Which of P, Q, G, T1 and T2 are needed: 10 electrons in 8 orbitals of acrylamide with its C3–O bond stretched to 2.00 Å

Acrylamide (C₃H₅NO, SMILES C=CC(N)=O, with its heavy atoms numbered from the left), with its C3–O bond stretched from 1.21 to 2.00 Å. It lies in the xy plane. Bond lengths in Å: C1–C2 1.32; C3–N 1.36. We keep 10 electrons in 8 delocalized RHF/6-31G orbitals, named by their main parts, and freeze the other 28. Filled in the mean field: 1 = s(O), 2 = σ(C3–O), 3 = pz(O) + πz(C1–C2), 4 = p(O), 5 = pz(O) − πz(C1–C2). Empty: 6 = πz*(C1–C2) − πz*(C3–N), 7 = σ*(C3–O), 8 = πz*(C1–C2) + πz*(C3–N).

H = Σ h_pq E_pq + ½ Σ (pq|rs)(E_pq E_rs − δ_qr E_ps), where E_pq = a_p†a_q + b_p†b_q, and a and b annihilate up and down electrons. Our bounds are for this finite model, defined by these rounded integrals, with h_pq = h_qp, (pq|rs) = (qp|rs) = (rs|pq) and all others zero. Repulsion integrals under 15 were replaced by their mean field. All energies are in millihartree.
h11 = −5654, h22 = −3913, h33 = −2926, h44 = −4983, h55 = −4397, h66 = −2369, h77 = −4694, h88 = −2228, h12 = 226, h17 = 312, h27 = 702, h35 = −1084, h36 = 133, h38 = 2, h56 = −280, h58 = 163, h68 = 311
(11|11) = 762, (11|22) = 428, (11|33) = 290, (11|44) = 735, (11|55) = 614, (11|66) = 211, (11|77) = 678, (11|88) = 205, (22|22) = 562, (22|33) = 276, (22|44) = 402, (22|55) = 363, (22|66) = 336, (22|77) = 483, (22|88) = 330, (33|33) = 356, (33|44) = 279, (33|55) = 313, (33|66) = 312, (33|77) = 288, (33|88) = 349, (44|44) = 763, (44|55) = 577, (44|66) = 205, (44|77) = 634, (44|88) = 199, (55|55) = 550, (55|66) = 233, (55|77) = 539, (55|88) = 240, (66|66) = 382, (66|77) = 256, (66|88) = 377, (77|77) = 676, (77|88) = 250, (88|88) = 417
(12|12) = 61, (13|13) = 31, (14|14) = 148, (15|15) = 117, (17|17) = 121, (26|26) = 26, (27|27) = 139, (28|28) = 24, (35|35) = 146, (36|36) = 63, (38|38) = 66, (45|45) = 30, (47|47) = 32, (56|56) = 19, (57|57) = 26, (58|58) = 23, (68|68) = 133
(11|12) = −67, (11|17) = −50, (11|27) = −158, (11|35) = 231, (11|56) = 50, (11|58) = −36, (11|68) = −45, (22|12) = 41, (22|27) = 75, (22|35) = 72, (22|36) = −52, (22|38) = 17, (22|56) = 26, (22|68) = −118, (33|17) = −15, (33|35) = −35, (33|38) = −30, (33|68) = 53, (44|12) = −69, (44|17) = −46, (44|27) = −148, (44|35) = 212, (44|56) = 46, (44|58) = −33, (44|68) = −40, (55|12) = −52, (55|17) = −37, (55|27) = −110, (55|35) = 166, (55|38) = −16, (55|56) = 37, (55|58) = −25, (66|12) = 35, (66|27) = 75, (66|35) = −54, (66|38) = 22, (66|68) = −22, (77|12) = −30, (77|17) = −56, (77|27) = −102, (77|35) = 181, (77|36) = −16, (77|56) = 44, (77|58) = −26, (77|68) = −72, (88|12) = 34, (88|27) = 75, (88|35) = −78, (88|36) = −30, (88|38) = −26, (88|58) = 26
(12|17) = −54, (12|27) = 65, (12|35) = −35, (12|68) = −18, (13|15) = 60, (14|24) = −23, (15|25) = −19, (17|35) = −16, (26|28) = −25, (27|35) = −74, (27|36) = −31, (27|58) = 15, (27|68) = −44, (34|45) = 15, (35|56) = 28, (35|58) = −26, (35|68) = −55, (36|38) = 36, (36|56) = −27, (36|58) = −27, (36|68) = 61, (38|56) = −23, (38|58) = −34, (56|68) = −26

We want the energy E of the lowest singlet to within 3. In which order should the standard conditions be added, and which make others redundant? The variational 2-RDM (two-electron reduced density matrix) lower bound, or bootstrap, is a semidefinite program. Its unknowns are the one- and two-body moments (expectation values), and it minimizes ⟨H⟩ under conditions that the true state meets. The moments that it finds, the minimizer, need not be those of any state. They can be taken real, and averaged over spin rotations and the changes of orbitals' signs that leave H unchanged. They obey the sum rules ⟨N⟩ = 10, ⟨E_pq N⟩ = 10⟨E_pq⟩ and ⟨S²⟩ = 0, with ⟨b_p†a_q S₊⟩ = 0 since S₊ = Σ a_p†b_p annihilates a singlet. The usual conditions are ⟨O†O⟩ ≥ 0 for every O that removes two electrons (the P condition), adds two (Q) or moves one (G), and each splits into a singlet and a triplet block by the spin of O. We start with Q alone. We leave aside doublet T2, which is by far the largest block. At each step we try several further conditions, and keep the cheapest that meets the target, or else the cheapest that gains at least nine tenths as much as the best.

For orbital 1, say, α1 = a1†a1, β1 = b1†b1, α1′ = 1 − α1, n1 = E11, m1 = 2 − n1, S1 is its spin, and z1 and d1 project on zero and double occupation. A configuration lists the number of electrons in each orbital. The upper bound comes from a trial state, here the lowest singlet eigenvector, at −24781.175. Its main configurations, with their weights rounded down, are 22222000 84.0%, 22221100 3.1%, 20222020 1.8%, 21221110 1.6%, 21122110 1.3%, 22121101 0.86%. Numbers are computed in floating point unless they are called proved. Proved bounds are rounded outwards. Unproved energies and gains can be off by 1 in their last digit, as we round them so that they add up. Working uses the printed numbers, an expectation value given without working uses the unrounded moments, and a 0 may be a small number rounded.

Step 1. Q alone gives −26635.204, which leaves a gap of 1854.029. We show a few of the moments, rounded, in units of 10⁻³. We mostly pick ones that differ a lot from the trial state's, or that a test below depends on.
moment | meaning | trial state | minimizer
d7 | σ*(C3–O) doubly occupied | 30 | −1910
d8 | orbital 8 doubly occupied | 10 | −1425
n6 | electrons in orbital 6 | 121 | 1510
n7n8 | electrons in σ*(C3–O) times electrons in orbital 8 | 12 | 5367
S7·S8 | spin correlation of σ*(C3–O) and orbital 8 | −1 | −1805
E86 | an electron from orbital 6 to orbital 8 | 1 | −1032
E72E86 | electrons from σ(C3–O) to σ*(C3–O) and from orbital 6 to orbital 8 | 17 | 1355
Against the trial state, the minimizer changes the terms of H that move no electrons by −1366.26. Among the others, it saves most on moving an electron from orbital 6 to orbital 8 (−384.54), then two electrons from σ(C3–O) and orbital 6 to σ*(C3–O) and orbital 8 (−117.80).
With K = n6 + n7 + n8 electrons excited, ⟨K(K − 1)⟩/⟨K⟩ would be 1 for double excitations alone. It is 0.94 in the trial state and 2.18 in the minimizer, whose excitations come in larger bunches.

To find the numbered tests, we scan thousands of simple inequalities at the minimizer, and pick a few that it breaks, favouring short ones with a large estimated gain.

(1) This tests the spins and occupations of σ*(C3–O) and orbital 8 with the G operators u = a7†a8 and v = b7†b8.
⟨u†u⟩ = ⟨α7′α8⟩ = ⟨½ n8 − ¼ n7n8 − ⅓ S7·S8⟩ = ½(−425) − ¼(5367) − ⅓(−1805) ≈ −953, which is already impossible
⟨v†v⟩ = ⟨β7′β8⟩ = ⟨½ n8 − ¼ n7n8 − ⅓ S7·S8⟩ = ½(−425) − ¼(5367) − ⅓(−1805) ≈ −953, which is already impossible
⟨u†v⟩ = ⟨a7†b8†b7a8⟩ = ⟨−⅔ S7·S8⟩ = −⅔(−1805) ≈ 1203
For O = u − v, ⟨O†O⟩ = −953 + (−953) − 2(1203) = −4312, which is impossible. The trial state gives 43.

(2) This tests a diagonal element of P on σ*(C3–O), with u = a7b7.
⟨u†u⟩ = ⟨α7β7⟩ = ⟨d7⟩ = −1910, which is impossible. The trial state gives 30.

Erdahl's T1 condition is ⟨O†O + OO†⟩ ≥ 0 for any sum O of products of three annihilators. The three-body terms cancel. T2 is like T1, but for products of a creator followed by two annihilators. Doublet or quartet limits O to that spin.
A condition's cost is its number of Lagrange multipliers: one for an equation or inequality, and r(r + 1)/2 for each spin block with r rows, which makes 6304 for P, Q and G. Its least eigenvalue is that of its matrix at the current minimizer, in the moments' units, with a row for each distinct product of operators. Its gain is the rise in the bound when we add it and solve again.
condition | cost | least eigenvalue | gain
singlet P | 666 | −1922 | 807.799
triplet P | 406 | −500 | 662.313
singlet G | 2080 | −5843 | 1810.996
triplet G | 2080 | −2921 | 947.898
doublet T1 | 14196 | −1961 | 1612.156
quartet T1 | 1596 | −500 | 788.297
quartet T2 | 25200 | −2921 | 1335.184
We keep singlet G, and the gap falls to 43.033.

Step 2.
moment | meaning | trial state | minimizer
d6 | orbital 6 doubly occupied | 17 | −33
m5 | holes in orbital 5 | 90 | 286
m1n6 | holes in s(O) times electrons in orbital 6 | 1 | 7
S5·S6 | spin correlation of orbital 5 and orbital 6 | −35 | −163
E53 | an electron from orbital 3 to orbital 5 | −4 | −64
⟨K(K − 1)⟩/⟨K⟩ is 1.49, against 0.94 in the trial state.

(3) X = n6 − m1, the electrons in s(O) and orbital 6 less 2, takes integer values, so X² ≥ X.
⟨X⟩ = ⟨n6 − m1⟩ = 301 − 7 = 294
⟨X²⟩ = ⟨m1 + n6 + 2 z1 + 2 d6 − 2 m1n6⟩ = 7 + 301 + 2(4) + 2(−33) − 2(7) = 236
⟨½X(X − 1)⟩ = ½(236) − ½(294) = −29, which is impossible. The trial state gives 24.2.

(4) This tests the amplitude for moving an electron from orbital 6 to orbital 8 with the P operators u = a6b6, v = a6b8 and w = b6a8.
⟨u†u⟩ = ⟨α6β6⟩ = ⟨d6⟩ = −33, which is already impossible
⟨v†v⟩ = ⟨α6β8⟩ = ⟨¼ n6n8 − ⅓ S6·S8⟩ = ¼(104) − ⅓(−16) ≈ 31
⟨w†w⟩ = ⟨β6α8⟩ = ⟨¼ n6n8 − ⅓ S6·S8⟩ = ¼(104) − ⅓(−16) ≈ 31
⟨u†v⟩ = ⟨b8†b6α6⟩ = ⟨½ n6E86⟩ = ½(51) = 25.5
⟨u†w⟩ = ⟨−a8†a6β6⟩ = ⟨−½ n6E86⟩ = −½(51) = −25.5
⟨v†w⟩ = ⟨−a6†b8†b6a8⟩ = ⟨⅔ S6·S8⟩ = ⅔(−16) ≈ −10.7
For O = 3u − v + w, ⟨O†O⟩ = 9(−33) + 31 + 31 − 6(25.5) + 6(−25.5) − 2(−10.7) ≈ −520, which is impossible. The trial state gives 85.

condition | cost | least eigenvalue | gain
singlet P | 666 | −122 | 10.838
triplet P | 406 | −10 | 0.498
triplet G | 2080 | −72 | 13.732
doublet T1 | 14196 | −141 | 28.573
quartet T1 | 1596 | −30 | 6.000
quartet T2 | 25200 | −116 | 26.140
The last addition has cut the gain of triplet P from 662.313 to 0.498. We keep doublet T1, and the gap falls to 14.460.

Step 3.
moment | meaning | trial state | minimizer
d7 | σ*(C3–O) doubly occupied | 30 | 61
n6 | electrons in orbital 6 | 121 | 192
n7 | electrons in σ*(C3–O) | 108 | 170
m1n8 | holes in s(O) times electrons in orbital 8 | 0 | −6
E72 | an electron from σ(C3–O) to σ*(C3–O) | −144 | −168
⟨K(K − 1)⟩/⟨K⟩ is 1.38, against 0.94 in the trial state.

(5) X = β2′ + α7 − β7 takes integer values, so X(X − 1) ≥ 0.
⟨½X(X − 1)⟩ = ⟨β7 + β2′α7 − β2′β7 − α7β7⟩ = 85 + 34 − 67 − 61 = −9, which is impossible. The trial state gives 1.

(6) This tests the spins and occupations of s(O) and orbital 8 with the G operators u = a1†a8 and v = b1†b8.
⟨u†u⟩ = ⟨α1′α8⟩ = ⟨¼ m1n8 − ⅓ S1·S8⟩ = ¼(−6) − ⅓(−2) ≈ −0.8, which is already impossible
⟨v†v⟩ = ⟨β1′β8⟩ = ⟨¼ m1n8 − ⅓ S1·S8⟩ = ¼(−6) − ⅓(−2) ≈ −0.8, which is already impossible
⟨u†v⟩ = ⟨a1†b8†b1a8⟩ = ⟨−⅔ S1·S8⟩ = −⅔(−2) ≈ 1.3
For O = u − v, ⟨O†O⟩ = −0.8 + (−0.8) − 2(1.3) = −4.2, which is impossible. The trial state gives 0.2.

condition | cost | least eigenvalue | gain
singlet P | 666 | −7.2 | 1.262
triplet P | 406 | 0.04 | 0.000
triplet G | 2080 | −11 | 2.444
quartet T1 | 1596 | −5.2 | 1.043
quartet T2 | 25200 | −16 | 2.712
We keep triplet G, and the gap falls to 12.016.

Step 4. The unit is now 10⁻⁴.
moment | meaning | trial state | minimizer
n6 | electrons in orbital 6 | 1206 | 1848
n7 | electrons in σ*(C3–O) | 1078 | 1767
z1 | s(O) empty | 24 | 35
m3n6 | holes in orbital 3 times electrons in orbital 6 | 798 | 1103
E72 | an electron from σ(C3–O) to σ*(C3–O) | −1444 | −1713
Against the trial state, the minimizer changes the terms of H that move no electrons by +37.98. Among the others, it saves most on moving an electron from σ(C3–O) to σ*(C3–O) (−13.67), then an electron from orbital 3 to orbital 5 (−7.39), then a pair from σ(C3–O) to σ*(C3–O) (−7.11).
⟨K(K − 1)⟩/⟨K⟩ is 1.33, against 0.94 in the trial state.

(7) This tests the amplitude for moving an electron from orbital 3 to orbital 5 with the T1 operators u = a3a6a8 and v = a5a6a8, writing (u,v) for ⟨u†v + vu†⟩.
(u,u) = ⟨α3α6α8 + α3′α6′α8′⟩ = ⟨½ m3 − ¼ m3n6 − ¼ m3n8 + ¼ n6n8 + ⅓ S3·S6 + ⅓ S3·S8 + ⅓ S6·S8⟩ = ½(1024) − ¼(1103) − ¼(750) + ¼(285) + ⅓(−280) + ⅓(−26) + ⅓(−104) ≈ −16.7, which is already impossible
(v,v) = ⟨α5α6α8 + α5′α6′α8′⟩ = ⟨½ m5 − ¼ m5n6 − ¼ m5n8 + ¼ n6n8 + ⅓ S5·S6 + ⅓ S5·S8 + ⅓ S6·S8⟩ = ½(1485) − ¼(1456) − ¼(439) + ¼(285) + ⅓(−602) + ⅓(−133) + ⅓(−104) ≈ 60
(u,v) = ⟨−a5†a3 + a5†a3α6 + a5†a3α8⟩ = ⟨−½ E53 + ⅙ E53n6 + ⅙ E53n8 − ⅙ E63E56 − ⅙ E83E58⟩ = −½(−242) + ⅙(−7) + ⅙(152) − ⅙(715) − ⅙(30) = 21
For O = 3u − v, (O,O) = 9(−16.7) + 60 − 6(21) ≈ −216, which is impossible. The trial state gives 12.3.

(8) This tests the amplitude for moving an electron from s(O) to σ(C3–O) with the T2 operators u = b1†a1a7, v = b1†a1a2 and w = b2†a1a2.
(u,u) = ⟨α1β1′α7 + α1′β1α7′⟩ = ⟨½ m1 − z1 + ⅔ S1·S7⟩ = ½(79) − 35 + ⅔(−8) ≈ −0.8, which is already impossible
(v,v) = ⟨α1β1′α2 + α1′β1α2′⟩ = ⟨½ m1 − z1 + ⅔ S1·S2⟩ = ½(79) − 35 + ⅔(1) ≈ 5.2
(w,w) = ⟨α1α2β2′ + α1′α2′β2⟩ = ⟨½ m2 − z2 + ⅔ S1·S2⟩ = ½(1391) − 360 + ⅔(1) ≈ 336
(u,v) = ⟨−a7†a2α1′ + a7†a2β1′⟩ = ⟨⅙ E72m1 − ⅓ E71E12⟩ = ⅙(4) − ⅓(0) ≈ 0.7
(u,w) = ⟨−a7†b2†b1a2⟩ = ⟨⅙ E71m2 − ⅓ E72E21⟩ = ⅙(0) − ⅓(−56) ≈ 18.7
(v,w) = ⟨−b2†b1 + b2†b1α1′ + b2†b1α2′⟩ = ⟨−½ E21 + ½ m2E21 + ½ E21m1⟩ = −½(−97) + ½(−10) + ½(−3) = 42
For O = 8u + 4v − w, (O,O) = 64(−0.8) + 16(5.2) + 336 + 64(0.7) − 16(18.7) − 8(42) ≈ −222, which is impossible. The trial state gives 64.

condition | cost | least eigenvalue | gain
singlet P | 666 | −26 | 0.710
triplet P | 406 | 4.0 | 0.000
quartet T1 | 1596 | −23 | 0.294
quartet T2 | 25200 | −66 | 1.327
We keep quartet T2, and the gap falls to 10.689.

Step 5.
moment | meaning | trial state | minimizer
n6 | electrons in orbital 6 | 1206 | 1797
n7 | electrons in σ*(C3–O) | 1078 | 1673
m3n6 | holes in orbital 3 times electrons in orbital 6 | 798 | 1067
m3n8 | holes in orbital 3 times electrons in orbital 8 | 545 | 706
E72 | an electron from σ(C3–O) to σ*(C3–O) | −1444 | −1684
⟨K(K − 1)⟩/⟨K⟩ is 1.25, against 0.94 in the trial state.

(9) This tests the spins and occupations of orbitals 3, 6 and 8 with the T1 operators u = a3a6b8, v = a3b6a8 and w = b3a6a8.
(u,u) = ⟨α3α6β8 + α3′α6′β8′⟩ = ⟨½ m3 − ¼ m3n6 − ¼ m3n8 + ¼ n6n8 + ⅓ S3·S6 − ⅓ S3·S8 − ⅓ S6·S8⟩ = 68
(v,v) = ⟨α3β6α8 + α3′β6′α8′⟩ = ⟨½ m3 − ¼ m3n6 − ¼ m3n8 + ¼ n6n8 − ⅓ S3·S6 + ⅓ S3·S8 − ⅓ S6·S8⟩ = 236
(w,w) = ⟨β3α6α8 + β3′α6′α8′⟩ = ⟨½ m3 − ¼ m3n6 − ¼ m3n8 + ¼ n6n8 − ⅓ S3·S6 − ⅓ S3·S8 + ⅓ S6·S8⟩ = 179
(u,v) = ⟨−a6†b8†b6a8⟩ = ⟨⅔ S6·S8⟩ = −70
(u,w) = ⟨−a3†b8†b3a8⟩ = ⟨⅔ S3·S8⟩ = −13
(v,w) = ⟨−a3†b6†b3a6⟩ = ⟨⅔ S3·S6⟩ = −181
For O = u + v + w, (O,O) = 68 + 236 + 179 + 2(−70) + 2(−13) + 2(−181) = −45, which is impossible. The trial state gives 4.

condition | cost | least eigenvalue | gain
singlet P | 666 | −29 | 1.079
triplet P | 406 | 4.1 | 0.000
quartet T1 | 1596 | −17 | 0.197
The last addition has raised the gain of singlet P from 0.710 to 1.079. We keep singlet P, and the gap falls to 9.610.

We stop here, at our limit of five steps.

The bound falls short of the target.

T2′ extends T2 by letting each of its two squares add its own single annihilators, on any of the same orbitals, to O.
We are left with singlet Q, triplet Q, singlet G, doublet T1, triplet G, quartet T2 and singlet P, which cost 45294 and leave 9.610. For comparison, P, Q and G leave 22.748, and all nine blocks leave 9.270. Adding all of T2′ to those, at a cost of 164856, would leave 2.143.

For the conditions that we kept, the Lagrange multipliers write H as a constant plus terms with nonnegative expectation values (a sum-of-squares certificate, too long to print). Rounding them and the trial state, checking in exact arithmetic and rounding the result outwards proves −24790.786 ≤ E ≤ −24781.174.
Evaluating the certificate in the trial state shows where the remaining gap is, rounded so as to add up: 0.578 in singlet Q, 0.036 in triplet Q, 6.172 in singlet G, 1.507 in doublet T1, 0.312 in triplet G, 0.793 in quartet T2 and 0.212 in singlet P.